The critical coupling of a confined well in two dimensions

(a) A particle in two dimensions is kept in r < 1, with ∂ψ/∂n = −ψ at r = 1. It has H = p² − λv, with ħ = 1 and v = r. Enclose the coupling λ₁ above which it has a negative level.
(b) As in (a), with v = r².
(c) As in (a), with v = r⁴.

Bounds are rounded outwards (lower ones down, upper ones up), and β is rounded up. Gaps and percentages come from the rounded numbers as printed.

(a) The lowest state f is radial. Here ∇²f = f″ + f′/r, with weight r. The wall sets f′(1) = −f(1). Let G invert f ↦ −∇²f; here Grⁿ = (n + 3 − rⁿ⁺²)/((n + 2)²). Then 1/λ₁ is the top eigenvalue of the positive Birman–Schwinger operator K = Gv. The trace of K is (Gv)(0) = 4/9, so λ₁ ≥ 9/4 = 2.25.

For f > 0 and g = Kf, −∇²g = vf, so Barta's inequality and the Rayleigh quotient of g give inf f/g ≤ λ₁ ≤ ∫vfg/∫vg². Integrals use ∫rⁿ = 1/(n + 2) with the weight.

With f = 3 − r², vf = 3r − r³ and g = (1/75)h, where h = 82 − 25r³ + 3r⁵.
  (82 − 25r³ + 3r⁵)(f/g − 5/2) = 20 − 75r² + 125r³/2 − 15r⁵/2 = (1 − r)²[r(1 − r)(45/2 + 15r/2) + 35r/2 + 20] ≥ 0
  ∫vfh = 82 − 82/5 − 25/2 + 17/4 − 3/10 = 1141/20
  ∫vh² = 6724/3 − 2050/3 + 123/2 + 625/9 − 150/11 + 9/13 = 4314025/2574
So λ₁ ≥ 5/2 = 2.5 and λ₁ ≤ 75·(1141/20)/(4314025/2574) < 2.552953.

By the trace, K's other eigenvalues are at most 4/9 − 1725610/4405401 ≤ 0.053 = β. This f has ∫vf² = 3 − 6/5 + 1/7 = 68/35, and Temple's inequality for K gives λ₁ ≥ (∫vfg − β∫vf²)/(∫vg² − β∫vfg) = (1141/1500 − 0.053·(68/35))/(172561/579150 − 0.053·(1141/1500)) > 2.552765.

So 2.552765 ≤ λ₁ ≤ 2.552953, a gap of 0.0074% of λ₁ itself. Numerically (uncertified) λ₁ ≈ 2.5528647. On the same scale the lower bounds 2.250000, 2.500000 and 2.552765 miss it by 12%, 2.1% and 0.0039%, and the upper by 0.0035%.

(b) The trace of K is (Gv)(0) = 5/16, so λ₁ ≥ 16/5 = 3.2.

With f = 3 − r², vf = 3r² − r⁴ and g = (1/144)h, where h = 107 − 27r⁴ + 4r⁶.
  (107 − 27r⁴ + 4r⁶)(f/g − 24/7) = 456/7 − 144r² + 648r⁴/7 − 96r⁶/7 = (1 − r²)²(456/7 − 96r²/7) ≥ 0
  ∫vfh = 321/4 − 107/6 − 81/8 + 39/10 − 1/3 = 6703/120
  ∫vh² = 11449/4 − 2889/4 + 428/5 + 243/4 − 108/7 + 1 = 318069/140
So λ₁ ≥ 24/7 > 3.42857 and λ₁ ≤ 144·(6703/120)/(318069/140) < 3.54044.

By the trace, K's other eigenvalues are at most 5/16 − 106023/375368 ≤ 0.031 = β. This f has ∫vf² = 9/4 − 1 + 1/8 = 11/8, and Temple's inequality for K gives λ₁ ≥ (∫vfg − β∫vf²)/(∫vg² − β∫vfg) = (6703/17280 − 0.031·(11/8))/(35341/322560 − 0.031·(6703/17280)) > 3.53991.

So 3.53991 ≤ λ₁ ≤ 3.54044, a gap of 0.015% of λ₁ itself. Numerically (uncertified) λ₁ ≈ 3.540197. On the same scale the lower bounds 3.20000, 3.42857 and 3.53991 miss it by 9.6%, 3.2% and 0.0081%, and the upper by 0.0069%.

(c) The trace of K is (Gv)(0) = 7/36, so λ₁ ≥ 36/7 > 5.14285.

With f = 3 − r², vf = 3r⁴ − r⁶ and g = (1/192)h, where h = 85 − 16r⁶ + 3r⁸.
  (85 − 16r⁶ + 3r⁸)(f/g − 16/3) = 368/3 − 192r² + 256r⁶/3 − 16r⁸ = (1 − r²)²[r²(160/3 − 16r²) + 368/3] ≥ 0
  ∫vfh = 85/2 − 85/8 − 4 + 25/14 − 3/16 = 3301/112
  ∫vh² = 7225/6 − 680/3 + 255/7 + 128/9 − 24/5 + 9/22 = 3547328/3465
So λ₁ ≥ 16/3 > 5.33333 and λ₁ ≤ 192·(3301/112)/(3547328/3465) < 5.52753.

By the trace, K's other eigenvalues are at most 7/36 − 886832/4901985 ≤ 0.014 = β. This f has ∫vf² = 3/2 − 3/4 + 1/10 = 17/20, and Temple's inequality for K gives λ₁ ≥ (∫vfg − β∫vf²)/(∫vg² − β∫vfg) = (3301/21504 − 0.014·(17/20))/(55427/1995840 − 0.014·(3301/21504)) > 5.52670.

So 5.52670 ≤ λ₁ ≤ 5.52753, a gap of 0.015% of λ₁ itself. Numerically (uncertified) λ₁ ≈ 5.527147. On the same scale the lower bounds 5.14285, 5.33333 and 5.52670 miss it by 7.0%, 3.5% and 0.0081%, and the upper by 0.0069%.